Closing an energy window from both sides: 7 electrons in 8 orbitals of VF⁺ with its V–F bond stretched to 3.20 Å

VF⁺, with its V–F bond stretched from 1.74 to 3.20 Å. It lies along z. We keep 7 electrons in 8 localized ROHF/def2-TZVP orbitals of the quartet, and freeze the other 24. Filled in the mean field: 1 = py(F), 2 = pz(F). Half filled: 3 = dz²(V), 4 = dxy(V), 5 = dx²−y²(V). Empty: 6 = s(V), 7 = dyz(V), 8 = dxz(V).

H = Σ h_pq E_pq + ½ Σ (pq|rs)(E_pq E_rs − δ_qr E_ps), where E_pq = a_p†a_q + b_p†b_q, and a and b annihilate up and down electrons. Our bounds are for this finite model, defined by these rounded integrals, with h_pq = h_qp, (pq|rs) = (qp|rs) = (rs|pq) and all others zero. All energies are in millihartree.
h11 = −3262, h22 = −3118, h33 = −2976, h44 = −2951, h55 = −2951, h66 = −2022, h77 = −2878, h88 = −2878, h17 = 29, h23 = 1, h26 = −361, h36 = −59
(11|11) = 855, (11|22) = 684, (11|33) = 168, (11|44) = 162, (11|55) = 162, (11|66) = 228, (11|77) = 167, (11|88) = 167, (22|22) = 676, (22|33) = 197, (22|44) = 190, (22|55) = 190, (22|66) = 240, (22|77) = 195, (22|88) = 195, (33|33) = 767, (33|44) = 696, (33|55) = 696, (33|66) = 298, (33|77) = 682, (33|88) = 682, (44|44) = 757, (44|55) = 724, (44|66) = 298, (44|77) = 661, (44|88) = 661, (55|55) = 757, (55|66) = 298, (55|77) = 661, (55|88) = 661, (66|66) = 235, (66|77) = 294, (66|88) = 294, (77|77) = 679, (77|88) = 628, (88|88) = 679
(12|12) = 35, (16|16) = 5, (17|17) = 1, (23|23) = 5, (24|24) = 1, (25|25) = 1, (26|26) = 69, (27|27) = 2, (28|28) = 2, (34|34) = 36, (35|35) = 36, (36|36) = 6, (37|37) = 19, (38|38) = 19, (45|45) = 16, (46|46) = 6, (47|47) = 27, (48|48) = 27, (56|56) = 6, (57|57) = 27, (58|58) = 27, (67|67) = 8, (68|68) = 8, (78|78) = 26
(11|17) = −25, (11|23) = 32, (11|26) = 175, (11|36) = 15, (22|17) = −17, (22|23) = 28, (22|26) = 163, (22|36) = 15, (33|17) = 10, (33|23) = −33, (33|26) = −47, (33|36) = 10, (44|17) = 10, (44|23) = −29, (44|26) = −48, (44|36) = 5, (55|17) = 10, (55|23) = −29, (55|26) = −48, (55|36) = 5, (66|17) = 1, (66|23) = −4, (66|26) = −1, (66|36) = 2, (77|17) = 10, (77|23) = −29, (77|26) = −46, (77|35) = 15, (77|36) = 8, (77|56) = −2, (88|17) = 9, (88|23) = −29, (88|26) = −46, (88|35) = −15, (88|36) = 8, (88|56) = 2
(12|13) = 2, (12|16) = 12, (12|27) = −1, (12|67) = −1, (13|16) = 1, (16|27) = −1, (17|23) = −2, (17|26) = −8, (23|26) = 14, (23|36) = −2, (24|34) = −1, (24|46) = −2, (25|35) = −1, (25|56) = −2, (26|36) = 4, (27|37) = −2, (27|48) = −2, (27|57) = 2, (27|67) = −3, (28|38) = −2, (28|47) = −2, (28|58) = −2, (28|68) = −3, (34|46) = −1, (34|78) = −15, (35|56) = −1, (37|48) = 6, (37|57) = −6, (37|67) = 2, (38|47) = 6, (38|58) = 6, (38|68) = 2, (46|78) = 2, (47|58) = 12, (47|68) = 3, (48|57) = −12, (48|67) = 3, (57|67) = −3, (58|68) = 3

We want a narrow window on the energy E of the lowest quartet. Is the lower bound or the trial state more at fault? The variational 2-RDM (two-electron reduced density matrix) lower bound, or bootstrap, is a semidefinite program. Its unknowns are the one- and two-body moments (expectation values), and it minimizes ⟨H⟩ under conditions that the true state meets. The moments that it finds, the minimizer, need not be those of any state. They can be taken real, and averaged over spin rotations and the changes of orbitals' signs that leave H unchanged. For an open shell, averaging over rotations makes the program smaller but the bound weaker. We start with the sum rules ⟨N⟩ = 7, ⟨E_pq N⟩ = 7⟨E_pq⟩ and ⟨S²⟩ = 15/4, and with ⟨O†O⟩ ≥ 0 for every O that removes two electrons (the P condition), adds two (Q) or moves one (G). At each step we try further conditions, going on to larger ones, up to a limit, if none gains much. We shortlist them by their results, and from that list keep the cheapest that gains at least three quarters as much as the best. We then try some larger trial states, and take the smallest that would gain more than that condition did. As if full CI were out of reach, we allow at most 1142 coefficients.

For orbital 1, say, α1 = a1†a1, β1 = b1†b1, α1′ = 1 − α1, n1 = E11, m1 = 2 − n1, q1 = n1 − 1, S1 is its spin, and z1, s1 and d1 project on zero, single and double occupation. A configuration lists the number of electrons in each orbital. The upper bound comes from a cheap configuration-interaction (CI) trial state, here CI in the configurations 21111010, 22110010, 22101001, 22011010, 20111110, 12111100, 21110110, 21101101 and 21011110, at −13277.747. Its main configurations, with their weights rounded down, are 22011010 39.7%, 22110010 37.1%, 22101001 14.7%, 21110110 3.0%, 21011110 2.8%, 21111010 1.1%. We start from the minimizer's likeliest configuration, and add others, now and later, in order of their gains in perturbation theory. Numbers are computed in floating point unless they are called proved. Proved bounds are rounded outwards. Unproved energies and gains can be off by 1 in their last digit, as we round them so that they add up. Working uses the printed numbers, an expectation value given without working uses the unrounded moments, and a 0 may be a small number rounded.

Step 1. P, Q and G give −13338.548, which leaves a gap of 60.801. We show a few of the moments, rounded, in units of 10⁻⁴. We mostly pick ones that differ a lot from the trial state's, or that a test below depends on.
moment | meaning | trial state | minimizer
m2 | holes in pz(F) | 854 | 4860
n8 | electrons in dxz(V) | 1584 | 6030
q4 | excess electrons in dxy(V) | −1584 | −3017
m1n6 | holes in py(F) times electrons in s(V) | 0 | 446
m2n6 | holes in pz(F) times electrons in s(V) | 738 | 4108
q4q5 | excess electrons in dxy(V) times excess electrons in dx²−y²(V) | 0 | −1066
E62 | an electron from pz(F) to s(V) | −366 | −293
Against the trial state, the minimizer changes the terms of H that move no electrons by +9.38. Among the others, it saves most on moving an electron from pz(F) to s(V) (−40.78), then a pair from pz(F) to s(V) (−16.89).

Erdahl's T1 condition is ⟨O†O + OO†⟩ ≥ 0 for any sum O of products of three annihilators. The three-body terms cancel. T2 is like T1, but for products of a creator followed by two annihilators. The negative eigenvalues of the whole T1 matrix, over spin orbitals, add up to −3399 in those units, with most weight on products of the orbitals 226 (32%), 126 (22%), 136 (13%) and 137 (5%). Those of T2 add up to −26174, led by 3†26 (6%), 6†26 (6%), 6†36 (5%) and 7†45 (3%).

To find the numbered tests, we scan thousands of simple inequalities at the minimizer, and pick a few that it breaks, favouring short ones with a large estimated gain.

(1) X = −q4 − q5, or 2 less the electrons in dxy(V) and dx²−y²(V), takes integer values, so X² ≥ X.
⟨X⟩ = ⟨−q4 − q5⟩ = −(−3017) − (−3023) = 6040
⟨X²⟩ = ⟨2 − s4 − s5 + 2 q4q5⟩ = 20000 − 6981 − 6974 + 2(−1066) = 3913
⟨½X(X − 1)⟩ = ½(3913) − ½(6040) = −1063.5, which is impossible. The trial state gives 0.

(2) X = m1 + m2 − n6, or 4 less the electrons in py(F), pz(F) and s(V), takes integer values, so X² ≥ X.
⟨X⟩ = ⟨m1 + m2 − n6⟩ = 547 + 4860 − 2254 = 3153
⟨X²⟩ = ⟨m1 + m2 + n6 + 2 z1 + 2 z2 + 2 d6 + 2 m1m2 − 2 m1n6 − 2 m2n6⟩ = 547 + 4860 + 2254 + 2(1) + 2(431) + 2(850) + 2(78) − 2(446) − 2(4108) = 1273
⟨½X(X − 1)⟩ = ½(1273) − ½(3153) = −940, which is impossible. The trial state gives 0.

Three sets in braces give the orbitals for each of O's three factors. We can ask that a few orbitals have a positive reduced density matrix, with only the electron numbers and spins that the other orbitals can complete. Its higher moments are new unknowns, shared with any other condition on those orbitals. Three-positivity is ⟨O†O⟩ ≥ 0 for every O with terms of degree one and three, with the three-body moments as new unknowns.
A condition's cost is its number of Lagrange multipliers: one for an equation or inequality, and r(r + 1)/2 for each spin block with r rows, which makes 6304 for P, Q and G. Its least eigenvalue is that of its matrix at the current minimizer, in the moments' units, with a row for each distinct product of operators. Its gain is the rise in the bound when we add it and solve again. A density matrix has a row for each allowed state. Higher moments are chosen to make the least eigenvalue as large as possible, even where kept conditions share them.
To search for good orbitals for a type of condition, we estimate the gains of many choices, solve with up to three of the most promising, and list the best. Other candidates may just take the orbitals of a numbered test. In all we solve with 10 conditions, and list 7.
condition | cost | least eigenvalue | gain
(2) alone | 1 | – | 11.023
T1 on {2}{1,2}{6,7} | 24 | −511 | 1.923
(1) for every choice of orbitals | 28 | – | 4.900
density matrix of {1,2,6} | 104 | −33 | 11.905
T2 on {3,7,8}†{4}{5,7,8} | 216 | −181 | 0.742
density matrices of {1,2,6}, {2,3,6} and {2,4,6} | 312 | −37 | 14.347
three-positivity on {1,2,6} | 1094 | −251 | 9.908
We keep (2) alone, and the gap falls to 49.778.

We can also lower the upper bound. The trial state has 27 coefficients, one for each spin-adapted configuration, and we try some with more.
trial state | coefficients | fall in energy
CI with a fixed number of electrons in each group of orbitals (3 in {1,7}, 2 in {2,6}, 1 in {3,8}, 1 in {4,5}) | 48 | 5.360
CISD (up to two electrons moved from 22011010) | 316 | 11.933
multireference CISD (up to two electrons moved from 22011010 or 22110010) | 430 | 19.254
CI with at most three singly occupied orbitals | 560 | 18.839
We move to CISD (up to two electrons moved from 22011010), at −13289.680, and the gap falls to 37.845.

Step 2. The unit is now 10⁻³.
moment | meaning | trial state | minimizer
n7 | electrons in dyz(V) | 66 | 483
n8 | electrons in dxz(V) | 64 | 479
m2n6 | holes in pz(F) times electrons in s(V) | 24 | 437
q4q5 | excess electrons in dxy(V) times excess electrons in dx²−y²(V) | 64 | −104
E62 | an electron from pz(F) to s(V) | −13 | −249

The negative eigenvalues of T1 add up to −319, led by 268 (24%), 267 (22%), 226 (13%) and 238 (10%). Those of T2 add up to −3216, led by 3†26 (9%), 6†26 (8%), 6†36 (5%) and 2†23 (4%).

(3) X = α1′ + α4 + β4 + α5 + β5 − 1 takes integer values, so X(X − 1) ≥ 0.
⟨½X(X − 1)⟩ = ⟨1 − α1′ − α4 − β4 − α5 − β5 + α1′α4 + α1′β4 + α1′α5 + α1′β5 + α4β4 + α4α5 + β4α5 + α4β5 + β4β5 + α5β5⟩ = 1000 − 6 − 345 − 345 − 345 − 345 + 2 + 0 + 4 + 0 + 0 + 92 + 46 + 46 + 92 + 0 = −104, which is impossible. The trial state gives 65. Mixing in 104/169 ≈ 62% of the trial state would repair it, so alone it can close at most that much of the gap.

(4) This tests the spins and occupations of pz(F), dz²(V) and s(V) with the T2 operators u = b3†a2b6, v = b3†b2a6 and w = b2†a2b6, writing (u,v) for ⟨u†v + vu†⟩.
(u,u) = ⟨α2β3′β6 + α2′β3β6′⟩ = ⟨β6 + α2′β3 − α2′β6 − β3β6⟩ = 147 + 9 − 83 − 92 = −19, which is already impossible
(v,v) = ⟨β2β3′α6 + β2′β3α6′⟩ = ⟨α6 + β2′β3 − β2′α6 − β3α6⟩ = 147 + 125 − 83 − 59 = 130
(w,w) = ⟨α2β2′β6 + α2′β2β6′⟩ = ⟨α2′ − α2′β2′ − α2′β6 + β2′β6⟩ = 181 − 60 − 83 + 136 = 174
(u,v) = ⟨−a2†b6†b2a6⟩ = −53
(u,w) = ⟨b3†b2α2′ − b3†b2β6⟩ = 18 − (−19) = 37
(v,w) = 0
For O = 5u + 2v − w, (O,O) = 25(−19) + 4(130) + 174 + 20(−53) − 10(37) − 4(0) = −1211, which is impossible. The trial state gives 189.

T2′ extends T2 by letting each of its two squares add its own single annihilators, on any of the same orbitals, to O. Braces limit O to some orbitals. Doublet or quartet limits O to that spin.
We solve with 16 conditions, and list 9. From a long list like this one we also drop some at random, but never the best of all.
condition | cost | least eigenvalue | gain
(3) alone | 1 | – | 3.150
(4) with any coefficients | 6 | −42 | 0.970
density matrices of {1,2,6}, {2,3,6} and {2,4,6} | 312 | −4.6 | 3.324
density matrix of {4,5,7,8} | 878 | −2.4 | 5.943
T2 on {3,7,8}†{4,7,8}{5,7,8} | 1074 | −45 | 4.195
quartet T2 on {2,3,4,5,6} | 1275 | −59 | 1.729
T1 on {1,2,3,6,7,8} | 2695 | −45 | 1.124
T2′ on {3,7,8}†{4,7,8}{3,5,7,8} | 2863 | −56 | 7.462
T2 on {3,5,7,8}†{4,7,8}{3,5,7,8} | 3906 | −68 | 8.070
We keep T2′ on {3,7,8}†{4,7,8}{3,5,7,8}, and the gap falls to 30.383.

trial state | coefficients | fall in energy
multireference CISD (up to two electrons moved from 22111000 or 22100011) | 496 | 17.772
CI with at most three singly occupied orbitals | 560 | 6.906
multireference CISD (up to two electrons moved from 22111000, 22100011 or 21111100) | 775 | 17.955
CISDT (up to three electrons moved from 22111000) | 888 | 16.049
We move to multireference CISD (up to two electrons moved from 22111000 or 22100011), at −13307.452, and the gap falls to 12.611.

Step 3.
moment | meaning | trial state | minimizer
n7 | electrons in dyz(V) | 81 | 378
n8 | electrons in dxz(V) | 81 | 378
S2·S3 | spin correlation of pz(F) and dz²(V) | −54 | −182
S4·S8 | spin correlation of dxy(V) and dxz(V) | 0 | 57
E62 | an electron from pz(F) to s(V) | −295 | −226
Against the trial state, the minimizer changes the terms of H that move no electrons by +20.95. Among the others, it saves most on moving an electron from pz(F) to s(V) (−17.32), then an electron from pz(F) to dz²(V) (−8.86).

The negative eigenvalues of T1 add up to −430, led by 238 (18%), 268 (16%), 237 (14%) and 267 (13%). Those of T2 add up to −3339, led by 3†26 (8%), 6†26 (7%), 6†36 (5%) and 2†23 (5%).

(5) While dxz(V) holds one electron, the other orbitals have spin 1 or 2, to make 3/2 in all. Then S8·S = ½(S² + S8² − (S − S8)²) is 5/4 or −¾. So S8·S ≤ (5/4) s8.
⟨S8·S⟩ = ⟨¾ s8 + S1·S8 + S2·S8 + S3·S8 + S4·S8 + S5·S8 + S6·S8 + S7·S8⟩ = ¾(373) + 3 + 38 + 51 + 57 + 57 + 10 + 58 ≈ 554
⟨(5/4) s8 − S8·S⟩ = (5/4)(373) − 554 ≈ −88, which is impossible. The trial state gives 2.

(6) This tests the amplitude for moving an electron from pz(F) to dz²(V) with the T2 operators u = b3†a2a6, v = b2†a2a6 and w = b6†a2a6.
(u,u) = ⟨α2β3′α6 + α2′β3α6′⟩ = ⟨α6 + α2′β3 − α2′α6 − β3α6⟩ = 138 + 21 − 127 − 66 = −34, which is already impossible
(v,v) = ⟨α2β2′α6 + α2′β2α6′⟩ = ⟨α2′ − α2′β2′ − α2′α6 + β2′α6⟩ = 181 − 60 − 127 + 80 = 74
(w,w) = ⟨α2α6β6′ + α2′α6′β6⟩ = ⟨α6 − α2′α6 + α2′β6 − α6β6⟩ = 138 − 127 + 80 − 86 = 5
(u,v) = ⟨b3†b2α2′ − b3†b2α6⟩ = 25 − (−15) = 40
(u,w) = ⟨b6†b3α2′ − b6†b3α6⟩ = 2 − 10 = −8
(v,w) = ⟨b6†b2α2′ − b6†b2α6⟩ = 63 − 52 = 11
For O = 3u − v + w, (O,O) = 9(−34) + 74 + 5 − 6(40) + 6(−8) − 2(11) = −537, which is impossible. The trial state gives 166.

We solve with 14 conditions, and list 9.
condition | cost | least eigenvalue | gain
(5) alone | 1 | – | 0.224
(6) with any coefficients | 6 | −50 | 0.907
density matrices of {2,3,6}, {3,5,6}, {3,6,7} and {3,6,8} | 416 | −4.1 | 2.354
T2 on {2,3,6} | 423 | −52 | 1.769
three-positivity on {2,3,6} | 1094 | −35 | 2.297
density matrices of {2,3,4,6} and {4,5,7,8} | 1756 | −1.6 | 8.642
T2 on {3,5,7,8}†{4,7,8}{3,5,7,8} | 3906 | −20 | 0.648
T1 on {1,2,3,4,6,7,8} | 6958 | −47 | 1.513
T2′ on {3,4,5,7,8}†{4,5,7}{2,3,4,5,8} | 11983 | −74 | 2.813
We keep the density matrices of {2,3,4,6} and {4,5,7,8}, and the gap falls to 3.969.

trial state | coefficients | fall in energy
the same CI with 10111210, 10100221 and 10211110 added | 505 | 0.183
the same CI with 10111210, 10100221, 10211110, 20011120, 20011102, 11011210, 20110120 and 20110102 added | 513 | 0.189
multireference CISD (up to two electrons moved from 22111000 or 21111100) | 649 | −1.743
multireference CISD (up to two electrons moved from 22111000, 21111100 or 22100011) | 775 | 0.183
The condition gained more, so the trial state stays.

Step 4. The unit is now 10⁻⁴.
moment | meaning | trial state | minimizer
n7 | electrons in dyz(V) | 812 | 1869
n8 | electrons in dxz(V) | 808 | 1814
s4 | dxy(V) singly occupied | 9193 | 8255
E32 | an electron from pz(F) to dz²(V) | −44 | −403
E62 | an electron from pz(F) to s(V) | −2949 | −2718

The negative eigenvalues of T1 add up to −1115, led by 268 (27%), 156 (12%), 168 (10%) and 267 (6%). Those of T2 add up to −10945, led by 6†26 (5%), 8†56 (4%), 6†28 (4%) and 8†26 (4%).

We solve with 8 conditions, and list 7.
condition | cost | least eigenvalue | gain
T2 on {2,3,5,6,7}†{2,6}{1,2,3,5,6} | 3870 | −353 | 0.381
quartet T2 on {1,2,3,5,6,7,8} | 10878 | −42 | 0.012
T2′ on {3,4,5,7,8}†{4,5,7}{2,3,4,5,8} | 11983 | −82 | 0.309
quartet T2 on {1,2,3,4,5,6,7,8}†{1,3,5,6,7,8}{2,3,5,6,7,8} | 14196 | −42 | 0.012
all of T1 | 15792 | −180 | 0.175
T2′ on {1,2,3,5,6,7} | 30201 | −620 | 1.502
T2 on {2,3,4,5,6,7,8}†{2,4,6,7}{2,3,5,6,8} | 39018 | −439 | 0.676
We keep T2′ on {1,2,3,5,6,7}, and the gap falls to 2.467.

trial state | coefficients | fall in energy
the same CI with 10111210, 10100221 and 10211110 added | 505 | 0.183
the same CI with 10111210, 10100221, 10211110, 20011120, 20011102, 11011210, 20110120 and 20110102 added | 513 | 0.189
multireference CISD (up to two electrons moved from 22111000, 21111100 or 22100011) | 775 | 0.183
The condition gained more, so the trial state stays.

Step 5.
moment | meaning | trial state | minimizer
n7 | electrons in dyz(V) | 812 | 1922
n8 | electrons in dxz(V) | 808 | 1977
s5 | dx²−y²(V) singly occupied | 9193 | 8305
E32 | an electron from pz(F) to dz²(V) | −44 | −318
E62 | an electron from pz(F) to s(V) | −2949 | −2698
Against the trial state, the minimizer changes the terms of H that move no electrons by +10.18. Among the others, it saves most on moving an electron from pz(F) to s(V) (−6.45).

The negative eigenvalues of T1 add up to −308, led by 256 (13%), 188 (13%), 168 (10%) and 144 (9%). Those of T2 add up to −2365, led by 4†26 (3%), 8†67 (3%), 8†48 (3%) and 4†37 (2%).

We solve with 6 conditions, and list 5.
condition | cost | least eigenvalue | gain
three-positivity on {2,5,6,8} | 5732 | −52 | 0.056
quartet T2 on {1,2,3,4,5,7,8} | 10878 | −6.3 | 0.000
T2 on {2,3,4,6,7,8}†{3,4,7,8}{3,5,7,8} | 11421 | −74 | 0.479
all of T1 | 15792 | −29 | 0.011
T2 on {2,3,4,5,6,7,8}†{2,4,6,7}{2,3,5,6,8} | 39018 | −75 | 0.012
The last addition has cut the gain of all of T1 from 0.175 to 0.011. We keep T2 on {2,3,4,6,7,8}†{3,4,7,8}{3,5,7,8}, and the gap falls to 1.988.

trial state | coefficients | fall in energy
the same CI with 10111210, 10100221 and 10211110 added | 505 | 0.183
the same CI with 10111210, 10100221, 10211110, 20011120, 20011102, 11011210, 20110120 and 20110102 added | 513 | 0.189
multireference CISD (up to two electrons moved from 22111000, 21111100 or 22100011) | 775 | 0.183
The condition gained more, so the trial state stays.

We stop here, as the conditions' gains have become small next to their total so far.

These five additions cost 46242. Leaving out each addition in turn would lose 6.065, 0.000, 6.452, 1.503 and 0.479. So T2′ on {3,7,8}†{4,7,8}{3,5,7,8} could now be dropped. For comparison, with the last trial state, P, Q and G would leave 28.801 with all of T1 at a cost of 15792, or 11.964 with all of T2′ at a cost of 164856.

For the member of the multiplet with Sz = S, which S₊ annihilates, instead of the average over rotations, P, Q and G alone would cost 18200 and leave an energy gap of 8.846.

For the conditions that we kept, the Lagrange multipliers write H as a constant plus terms with nonnegative expectation values (a sum-of-squares certificate, too long to print). Rounding them and the trial state, checking in exact arithmetic and rounding the result outwards proves −13309.441 ≤ E ≤ −13307.451.
Evaluating the certificate in the trial state shows where the remaining gap is, rounded so as to add up: 0.294 in P, 0.191 in Q, 0.151 in G, 0.231 in (2), 0.264 in the density matrices of {2,3,4,6} and {4,5,7,8}, 0.564 in T2′ on {1,2,3,5,6,7} and 0.293 in T2 on {2,3,4,6,7,8}†{3,4,7,8}{3,5,7,8}. The other condition has under 0.001. Full CI, which is affordable here, gives −13307.643, so 0.191 of the gap is the trial state's own error.